Where Temple's bound loses for ¹A₁, ³A₁ and ³B₂ in BH₂⁵⁺ (isosceles triangle with apex angle 90°, R = 1 bohr)

Two electrons move in the continuum around fixed nuclei: H(1) and H(2) are each a distance R from B, at an angle of 90°, where R = 1. In atomic units Ĥ = h₁ + h₂ + 1/r₁₂, with h = −∇²/2 − 1/r_H(1) − 5/r_B − 1/r_H(2). Energies omit the nuclear repulsion, 2·5/1 + 1/1.414 ≈ 10.707. The point group is C2v, with H(1) at (0, 0.71, −0.51), B at (0, 0, 0.20) and H(2) at (0, −0.71, −0.51). In each of the sectors ¹A₁ (totally symmetric), ³A₁ and ³B₂ (transforming like y), the levels are E₀ ≤ E₁ ≤ …, with each multiplet counted once. How is a trial function's residual spread over kinetic energy, and what does weighting it gain?

Bounds are rounded outwards (lower ones and ρ down, upper ones up), and gaps and percentages come from the printed numbers. Gaps, w and w·m are rounded up, and shares of ‖r‖² down.

Certified lower bounds on the levels of h include −14.510 (1a₁), −5.583 (2a₁), −5.235 (1b₂), −4.448 (3a₁), −2.925 (2b₂), −2.732 (4a₁) and −2.433 (3b₂). Their sums bound the levels of Ĥ, as the repulsion is positive. Bazley's projection, 1/r₁₂ ≥ (Q r₁₂ Q)⁻¹ with Q spanned by the pairs of 43 orbitals, restores part of it:

sector | some low configurations without repulsion | Bazley's E₀ ≥ | Bazley's E₁ ≥
¹A₁ | (1a₁)² −29.020, 1a₁ 2a₁ −20.093, 1a₁ 3a₁ −18.958 | −26.276 | −18.866
³A₁ | 1a₁ 2a₁ −20.093, 1a₁ 3a₁ −18.958, 1a₁ 4a₁ −17.242 | −19.021 | −17.931
³B₂ | 1a₁ 1b₂ −19.745, 1a₁ 2b₂ −17.435, 1a₁ 3b₂ −16.943 | −18.628 | −16.679

For a normalized ψ of K symmetrized correlated Gaussians, λ = ⟨Ĥ⟩ is an upper bound and r = (Ĥ − λ)ψ is the residual. If λ < ρ ≤ E₁, then (Ĥ − E₀)(Ĥ − ρ) ≥ 0, which gives Temple's E₀ ≥ λ − ‖r‖²/(ρ − λ). Even with half its kinetic energy, h is certified to stay above −29. So with T the electrons' kinetic energy and any s > 0, Ĥ + c ≥ (T + s)/2 for c = 58 + s/2. Dividing the product by Ĥ + c discounts the residual's short wavelengths, and gives the weighted bound E₀ ≥ λ − μ(ρ + c)/(ρ − λ) for a certified μ ≥ 2⟨r|(T + s)⁻¹|r⟩. Both norms are rounded up far enough to cover the rounding of λ.

Both norms come from m(t) = ⟨r|exp(−tT)|r⟩, in which kinetic energies above about 1/t are damped: ‖r‖² = m(0), and μ must be at least 2∫exp(−st)m(t)dt over t > 0. That integrand is convex, so trapezoids overestimate it, and any μ ≥ Σ w·m will do. The weight w is exp(−st) times the lengths of the intervals beside t, with 2/s for the unbounded one. Each sector's first table has m for several bases, and that sum for the largest, all rounded up. Its second compares some smaller bases' gaps with their error, estimated by the height δ of their λ above the best one.

¹A₁ has ρ = −18.866, s = 20 and c = 68:

t | m, K = 8 | m, K = 32 | m, K = 128 | w | w·m
0 | 97.6 | 14.7 | 3.01 | 5.00×10⁻⁸ | 1.51×10⁻⁷
5×10⁻⁸ | not computed | not computed | 0.655 | 2.00×10⁻⁷ | 1.31×10⁻⁷
2×10⁻⁷ | not computed | not computed | 0.131 | 9.50×10⁻⁷ | 1.25×10⁻⁷
1×10⁻⁶ | not computed | 3.97 | 0.0167 | 4.80×10⁻⁶ | 8.02×10⁻⁸
5×10⁻⁶ | not computed | 1.07 | 0.00408 | 1.90×10⁻⁵ | 7.76×10⁻⁸
2×10⁻⁵ | 44.1 | 0.413 | 0.00131 | 9.50×10⁻⁵ | 1.25×10⁻⁷
0.0001 | 15.2 | 0.141 | 0.000463 | 0.000480 | 2.23×10⁻⁷
0.0005 | 3.23 | 0.0336 | 0.000150 | 0.00189 | 2.84×10⁻⁷
0.002 | 0.892 | 0.00878 | 4.88×10⁻⁵ | 0.00913 | 4.46×10⁻⁷
0.01 | 0.159 | 0.00191 | 9.43×10⁻⁶ | 0.0393 | 3.71×10⁻⁷
0.05 | 0.0314 | 0.000249 | 1.06×10⁻⁶ | 0.0516 | 5.47×10⁻⁸

The sum is at most 2.07×10⁻⁶. With μ = 2.07×10⁻⁶ and λ = −26.0506973 the gap is 2.07×10⁻⁶·49.134/7.1846973 ≤ 0.0000142, against Temple's 3.01/7.1846973 ≤ 0.419. So E₀ ∈ [−26.0507115, −26.0506973].

K | λ | δ | ‖r‖² | μ | Temple gap/δ | weighted gap/δ
2 | −25.521 | 0.530 | 299 | 1.10 | 85 | 15
4 | −25.929 | 0.122 | 187 | 0.263 | 217 | 15
8 | −26.034 | 0.0167 | 97.6 | 0.0357 | 815 | 15
16 | −26.0488 | 0.00190 | 43.5 | 0.00456 | 3187 | 16
32 | −26.05053 | 0.000167 | 14.7 | 0.000394 | 12252 | 16

³A₁ has ρ = −17.931, s = 20 and c = 68:

t | m, K = 16 | m, K = 64 | m, K = 256 | w | w·m
0 | 45.6 | 8.14 | 2.26 | 2.00×10⁻⁷ | 4.52×10⁻⁷
2×10⁻⁷ | not computed | not computed | 0.188 | 1.00×10⁻⁶ | 1.88×10⁻⁷
1×10⁻⁶ | not computed | not computed | 0.0352 | 4.80×10⁻⁶ | 1.69×10⁻⁷
5×10⁻⁶ | not computed | 0.731 | 0.00992 | 1.90×10⁻⁵ | 1.89×10⁻⁷
2×10⁻⁵ | 16.5 | 0.302 | 0.00333 | 9.50×10⁻⁵ | 3.17×10⁻⁷
0.0001 | 6.20 | 0.0871 | 0.00119 | 0.000480 | 5.72×10⁻⁷
0.0005 | 2.25 | 0.0215 | 0.000438 | 0.00189 | 8.28×10⁻⁷
0.002 | 0.682 | 0.00642 | 0.000156 | 0.00913 | 1.43×10⁻⁶
0.01 | 0.163 | 0.00150 | 3.39×10⁻⁵ | 0.0393 | 1.34×10⁻⁶
0.05 | 0.0231 | 0.000255 | 3.99×10⁻⁶ | 0.0516 | 2.06×10⁻⁷

The sum is at most 5.70×10⁻⁶. With μ = 5.70×10⁻⁶ and λ = −19.005205 the gap is 5.70×10⁻⁶·50.069/1.074205 ≤ 0.000266, against Temple's 2.26/1.074205 ≤ 2.11. So E₀ ∈ [−19.005471, −19.005205].

K | λ | δ | ‖r‖² | μ | Temple gap/δ | weighted gap/δ
2 | −18.447 | 0.558 | 193 | 0.832 | 670 | 145
4 | −18.782 | 0.223 | 141 | 0.287 | 743 | 76
8 | −18.937 | 0.0682 | 100 | 0.114 | 1458 | 83
16 | −18.992 | 0.0132 | 45.6 | 0.0236 | 3256 | 84

³B₂ has ρ = −16.679, s = 20 and c = 68:

t | m, K = 16 | m, K = 64 | m, K = 256 | w | w·m
0 | 34.7 | 5.42 | 2.16 | 2.00×10⁻⁷ | 4.32×10⁻⁷
2×10⁻⁷ | not computed | not computed | 0.179 | 1.00×10⁻⁶ | 1.79×10⁻⁷
1×10⁻⁶ | not computed | 0.817 | 0.0254 | 4.80×10⁻⁶ | 1.22×10⁻⁷
5×10⁻⁶ | not computed | 0.289 | 0.00767 | 1.90×10⁻⁵ | 1.46×10⁻⁷
2×10⁻⁵ | 9.22 | 0.121 | 0.00330 | 9.50×10⁻⁵ | 3.14×10⁻⁷
0.0001 | 2.71 | 0.0343 | 0.00106 | 0.000480 | 5.09×10⁻⁷
0.0005 | 0.961 | 0.00974 | 0.000327 | 0.00189 | 6.19×10⁻⁷
0.002 | 0.319 | 0.00358 | 0.000123 | 0.00913 | 1.13×10⁻⁶
0.01 | 0.0795 | 0.000936 | 3.24×10⁻⁵ | 0.0393 | 1.28×10⁻⁶
0.05 | 0.0143 | 0.000151 | 4.90×10⁻⁶ | 0.0516 | 2.53×10⁻⁷

The sum is at most 4.99×10⁻⁶. With μ = 4.99×10⁻⁶ and λ = −18.611964 the gap is 4.99×10⁻⁶·51.321/1.932964 ≤ 0.000133, against Temple's 2.16/1.932964 ≤ 1.12. So E₀ ∈ [−18.612097, −18.611964].

K | λ | δ | ‖r‖² | μ | Temple gap/δ | weighted gap/δ
2 | −18.100 | 0.512 | 177 | 0.811 | 243 | 57
4 | −18.449 | 0.163 | 126 | 0.241 | 437 | 43
8 | −18.574 | 0.0380 | 64.0 | 0.0607 | 889 | 43

At most 2.72 m(t) of ‖r‖² can lie at kinetic energies T < 1/t, so the rest lies higher. That share is shown for the largest basis, using a lower bound on its ‖r‖². The table also gives the factors by which the error and the two norms fall as K grows, and the enclosure's width relative to the ionization energy (the ion's ground energy, from a separate trial function, less this level's upper bound: −14.507 + 26.050 = 11.543 for ¹A₁, −14.507 + 19.005 = 4.498 for ³A₁, −14.507 + 18.611 = 4.104 for ³B₂).

sector | share of ‖r‖² | K | δ falls by | μ by | ‖r‖² by | width | seconds for the largest basis
¹A₁ | 1 − 2.72·0.131/3.00 ≥ 88% at T > 5000000 | 8 → 32 | 100 | 91 | 6.6 | 0.00012% | 24
³A₁ | 1 − 2.72·0.188/2.25 ≥ 77% at T > 5000000 | 4 → 16 | 17 | 12 | 3.1 | 0.0059% | 89
³B₂ | 1 − 2.72·0.179/2.15 ≥ 77% at T > 5000000 | 2 → 8 | 13 | 13 | 2.8 | 0.0032% | 86